Density-matrix bounds for HBeBH₂ as the orbital space grows

The model geometry is planar C2v, with these bond lengths in Å: Be–B 1.89; Be–H1 1.35; B–H2, B–H3 1.21. Angles: B–Be–H1 180°, H2–B–Be 123°. H(M) is the Coulomb Hamiltonian of 8 electrons in the 4 highest filled orbitals of restricted Hartree–Fock/cc-pVDZ and the first M − 4 of their MP2 natural virtual orbitals, with 2 inner orbitals (2 a₁) kept full. This finite model is defined by its integrals in double precision, and its lower bounds say nothing about the continuum.

Orbitals (C2v labels; main atomic weights; outer means beyond the valence shells):
1 (a₁): σ(Be–B, B–H); B 2s 50%, H2/H3 1s 42%
2 (b₂): σ(B–H); B 2p 51%, H2/H3 1s 49%
3 (a₁): σ(Be–H1); H1 1s 58%, Be 2s 32%
4 (a₁): σ(Be–B); B 2p 57%, H1 1s 13%
5 (b₂): σ*(B–H); H2/H3 1s 44%, B 2p 42%
6 (a₁): σ*(Be–B, Be–H1); Be 2s 51%, B 2p 19%
7 (b₁): π(Be–B); B 2p 69%, Be 2p 15%, non-valence 16%
8 (a₁): σ*(B–H); H2/H3 1s 45%, B 2s 33%
9 (b₂), 10 (a₁): partly outer
11 (b₁): π*(Be–B); Be 2p 49%, B 2p 21%, non-valence 30%
12 (a₁): partly outer

E(M) is its lowest singlet eigenvalue, in millihartree (mEh) from the Hartree–Fock determinant Φ, at −41.0008 hartree. How tight are the lower bounds at M = 5, 6, 7, 8, 9, 10 and 12, and does a bound for one space hold in the next?

Energy bounds are rounded outwards (lower ones down, upper ones up), and the tabulated MP2, CCSD and CCSD(T) energies towards E. The gaps and percentages that follow come from the printed numbers, and are rounded up where marked ≤.

⟨H⟩ is linear in the one- and two-electron density matrices (the moments), so its minimum under conditions that every state obeys is a lower bound, here certified in interval arithmetic. The minimizing moments are called the optimum. With annihilators a, occupations n = a†a and their total N, ⟨B†B⟩ ≥ 0 for any linear combination B of monomials aa (D), a†a† (Q) or a†a (G). For aaa (T1) or a†aa (T2), the three-electron terms cancel in ⟨B†B + BB†⟩ ≥ 0. The moments are spin-invariant, and obey the sum rules ⟨X(N − 8)⟩ = ⟨XS_z⟩ = 0 for X = 1 or a†a.

The MP2 occupations of orbitals 5 to 12 are 0.014, 0.013, 0.012, 0.010, 0.0083, 0.0076, 0.0058, 0.0057. Full CI gives the trial states Ψ, which are numerically exact.
M | determinants | totally symmetric singlet functions | distinct moments | E ≤
5 | C(5,4)² = 25 | 9 | 106 | −8.4926
6 | C(6,4)² = 225 | 57 | 204 | −16.6171
7 | C(7,4)² = 1,225 | 152 | 245 | −27.4243
8 | C(8,4)² = 4,900 | 520 | 421 | −44.8017
9 | C(9,4)² = 15,876 | 1,506 | 648 | −55.8961
10 | C(10,4)² = 44,100 | 3,980 | 1,001 | −66.979
12 | C(12,4)² = 245,025 | 18,489 | 1,779 | −86.21

Lower bounds, each with its gap over the correlation energy −E(M) and its seconds (– was not run):
M | DQ | DQG | DQG+T1 | DQG+T1+T2
5 | −8.4927 (≤ 0.0012%, 0.03) | −8.4927 (≤ 0.0012%, 0.05) | −8.4927 (≤ 0.0012%, 0.07) | −8.4927 (≤ 0.0012%, 0.3)
6 | −27.95 (68%, 0.06) | −17.320 (4.2%, 0.1) | −16.951 (2.0%, 0.2) | −16.6188 (0.010%, 0.8)
7 | −48.6 (77%, 0.08) | −30.12 (9.8%, 0.1) | −28.508 (4.0%, 0.2) | −27.4403 (0.058%, 1.2)
8 | −131.9 (194%, 0.1) | −54.93 (23%, 0.2) | −47.44 (5.9%, 0.5) | −44.8955 (0.21%, 3.4)
9 | −264 (372%, 0.3) | −69.70 (25%, 0.5) | −60.90 (9.0%, 1.2) | −56.0918 (0.35%, 8.6)
10 | −407 (508%, 0.6) | −83.72 (25%, 0.9) | −74.72 (12%, 3.0) | −67.291 (0.47%, 28)
12 | −641 (644%, 3.4) | −105.45 (22%, 4.3) | −98.86 (15%, 11) | –
At M = 5 there are only two holes, for which Q is exact.

At M = 6 (moments are uncertified), the DQG optimum violates T1, for example on orbitals 2 [σ(B–H)], 3 [σ(Be–H1)], 4 [σ(Be–B)], 5 [σ*(B–H)] and 6 [σ*(Be–B, Be–H1)]. Take B₁ = a₄↑a₃↓a₃↑, B₂ = a₄↑a₂↓a₂↑, B₃ = a₅↓a₅↑a₄↑ and B₄ = a₆↓a₆↑a₄↑ (braces are anticommutators).
rounded mean of | Ψ | DQG
{B₁†, B₁} = n₃↑n₃↓n₄↑ + (1−n₃↑)(1−n₃↓)(1−n₄↑) = 1 − n₃↑ − n₃↓ − n₄↑ + n₃↑n₃↓ + n₃↑n₄↑ + n₃↓n₄↑ | 0.99214 | 0.99226
{B₂†, B₂} = n₂↑n₂↓n₄↑ + (1−n₂↑)(1−n₂↓)(1−n₄↑) | 0.98929 | 0.98961
{B₃†, B₃} = n₄↑n₅↑n₅↓ + (1−n₄↑)(1−n₅↑)(1−n₅↓) | 0.00798 | 0.00777
{B₄†, B₄} = n₄↑n₆↑n₆↓ + (1−n₄↑)(1−n₆↑)(1−n₆↓) | 0.00358 | 0.00325
{B₁†, B₂} = [n₄↑ + (1−n₄↑)]a†₃↑a†₃↓a₂↓a₂↑ = a†₃↑a†₃↓a₂↓a₂↑ | 0.00041 | −0.00014
{B₁†, B₃} = [n₄↑ + (1−n₄↑)]a†₃↑a†₃↓a₅↓a₅↑ = a†₃↑a†₃↓a₅↓a₅↑ | −0.00511 | −0.00275
{B₁†, B₄} = [n₄↑ + (1−n₄↑)]a†₃↑a†₃↓a₆↓a₆↑ = a†₃↑a†₃↓a₆↓a₆↑ | −0.02950 | −0.03225
{B₂†, B₃} = [n₄↑ + (1−n₄↑)]a†₂↑a†₂↓a₅↓a₅↑ = a†₂↑a†₂↓a₅↓a₅↑ | −0.05671 | −0.05882
{B₂†, B₄} = [n₄↑ + (1−n₄↑)]a†₂↑a†₂↓a₆↓a₆↑ = a†₂↑a†₂↓a₆↓a₆↑ | −0.00427 | 0.00887
{B₃†, B₄} = [n₄↑ + (1−n₄↑)]a†₅↑a†₅↓a₆↓a₆↑ = a†₅↑a†₅↓a₆↓a₆↑ | 0.00370 | 0.00301
For B = B₁ − B₂ − 18B₃ + 25B₄, the last column gives ⟨B†B + BB†⟩ = 0.99226 + 0.98961 + 324×0.00777 + 625×0.00325 + 2×0.00014 + 36×0.00275 − 50×0.03225 − 36×0.05882 − 50×0.00887 − 900×0.00301 = −0.25264, against 0.35453 in Ψ. Alone, this 4×4 block gives E ≥ −17.295, closing 3.6% of the gap.

At M = 6, the DQG optimum violates T2, for example on orbitals 2 [σ(B–H)], 5 [σ*(B–H)] and 6 [σ*(Be–B, Be–H1)]. Take B₁ = a†₂↓a₆↑a₅↑, B₂ = a†₅↓a₆↑a₂↑ and B₃ = a†₆↓a₅↑a₂↑.
rounded mean of | Ψ | DQG
{B₁†, B₁} = (1−n₂↓)n₅↑n₆↑ + n₂↓(1−n₅↑)(1−n₆↑) = n₂↓ − n₂↓n₅↑ − n₂↓n₆↑ + n₅↑n₆↑ | 0.98724 | 0.98804
{B₂†, B₂} = n₂↑(1−n₅↓)n₆↑ + (1−n₂↑)n₅↓(1−n₆↑) | 0.00848 | 0.00808
{B₃†, B₃} = n₂↑n₅↑(1−n₆↓) + (1−n₂↑)(1−n₅↑)n₆↓ | 0.00309 | 0.00234
{B₁†, B₂} = −[n₆↑ + (1−n₆↑)]a†₅↑a†₅↓a₂↓a₂↑ = −a†₅↑a†₅↓a₂↓a₂↑ | 0.05671 | 0.05882
{B₁†, B₃} = [n₅↑ + (1−n₅↑)]a†₆↑a†₆↓a₂↓a₂↑ = a†₆↑a†₆↓a₂↓a₂↑ | −0.00427 | 0.00887
{B₂†, B₃} = −[n₂↑ + (1−n₂↑)]a†₆↑a†₆↓a₅↓a₅↑ = −a†₆↑a†₆↓a₅↓a₅↑ | −0.00370 | −0.00301
For B = B₁ − 12B₂ − 16B₃, the last column gives ⟨B†B + BB†⟩ = 0.98804 + 144×0.00808 + 256×0.00234 − 24×0.05882 − 32×0.00887 − 384×0.00301 = −0.10076, against 0.35420 in Ψ. Alone, this 3×3 block gives E ≥ −17.305, closing 2.1% of the gap.

At M = 7, the DQG optimum violates T1, for example on orbitals 2 [σ(B–H)], 5 [σ*(B–H)] and 7 [π(Be–B)]. Take B₁ = a₇↓a₇↑a₂↑ and B₂ = a₅↓a₅↑a₂↑.
rounded mean of | Ψ | DQG
{B₁†, B₁} = n₂↑n₇↑n₇↓ + (1−n₂↑)(1−n₇↑)(1−n₇↓) = 1 − n₂↑ − n₇↑ − n₇↓ + n₂↑n₇↑ + n₂↑n₇↓ + n₇↑n₇↓ | 0.0205 | 0.0206
{B₂†, B₂} = n₂↑n₅↑n₅↓ + (1−n₂↑)(1−n₅↑)(1−n₅↓) | 0.0029 | 0.0022
{B₁†, B₂} = [n₂↑ + (1−n₂↑)]a†₇↑a†₇↓a₅↓a₅↑ = a†₇↑a†₇↓a₅↓a₅↑ | 0.0067 | 0.0078
In the last column the cross term's size exceeds the Cauchy–Schwarz limit √(0.0206×0.0022) = 0.0067. For B = B₁ − 3B₂, ⟨B†B + BB†⟩ = 0.0206 + 9×0.0022 − 6×0.0078 = −0.0064, against 0.0064 in Ψ. Alone, this 2×2 block gives E ≥ −30.07, closing 1.9% of the gap.

At M = 7, the DQG optimum violates T2, for example on orbitals 2 [σ(B–H)], 5 [σ*(B–H)] and 7 [π(Be–B)]. Take B₁ = a†₅↓a₇↑a₂↑ and B₂ = a†₇↓a₅↑a₂↑.
rounded mean of | Ψ | DQG
{B₁†, B₁} = n₂↑(1−n₅↓)n₇↑ + (1−n₂↑)n₅↓(1−n₇↑) = n₅↓ − n₂↑n₅↓ + n₂↑n₇↑ − n₅↓n₇↑ | 0.0201 | 0.0206
{B₂†, B₂} = n₂↑n₅↑(1−n₇↓) + (1−n₂↑)(1−n₅↑)n₇↓ | 0.0031 | 0.0017
{B₁†, B₂} = −[n₂↑ + (1−n₂↑)]a†₇↑a†₇↓a₅↓a₅↑ = −a†₇↑a†₇↓a₅↓a₅↑ | −0.0067 | −0.0078
In the last column the cross term's size exceeds the Cauchy–Schwarz limit √(0.0206×0.0017) = 0.0059. For B = B₁ + 2B₂, ⟨B†B + BB†⟩ = 0.0206 + 4×0.0017 − 4×0.0078 = −0.0038, against 0.0057 in Ψ. Alone, this 2×2 block gives E ≥ −30.07, closing 1.9% of the gap.

The best bounds enclose the fall in E at each step. The last two columns name the first trial state that lies below the smaller space's lower bound.
step | at least | at most | undercuts DQG | undercuts DQ
5 → 6 | −8.4927 − (−16.6171) = 8.1244 | −8.4926 − (−16.6188) = 8.1262 | M = 6 | M = 6
6 → 7 | −16.6188 − (−27.4243) = 10.8055 | −16.6171 − (−27.4403) = 10.8232 | M = 7 | M = 8
7 → 8 | −27.4403 − (−44.8017) = 17.3614 | −27.4243 − (−44.8955) = 17.4712 | M = 8 | M = 9
8 → 9 | −44.8955 − (−55.8961) = 11.0006 | −44.8017 − (−56.0918) = 11.2901 | M = 9 | none here
9 → 10 | −56.0918 − (−66.979) = 10.8872 | −55.8961 − (−67.291) = 11.3949 | M = 12 | none here
10 → 12 | −67.291 − (−86.21) = 18.919 | −66.979 − (−98.86) = 31.881 | M = 12 | none here
So a bound does not carry over: the best one for M = 5, 6, 7, 8, 9 or 10 is provably false in the next space.

Floating-point approximations, and the side of E(M) on which the bounds put them:
M | MP2 | CCSD | CCSD(T)
5 | −6.2 above | −8.4926 undecided | −8.4926 undecided
6 | −12.2 above | −16.578 above | −16.6037 above
7 | −18.0 above | −27.349 above | −27.388 above
8 | −29.9 above | −44.607 above | −44.726 above
9 | −39.2 above | −55.59 above | −55.780 above
10 | −48.5 above | −66.52 above | −66.816 above
12 | −62.6 above | −85.55 above | −86.00 above
With all 37 virtual orbitals, MP2 gives −122.1.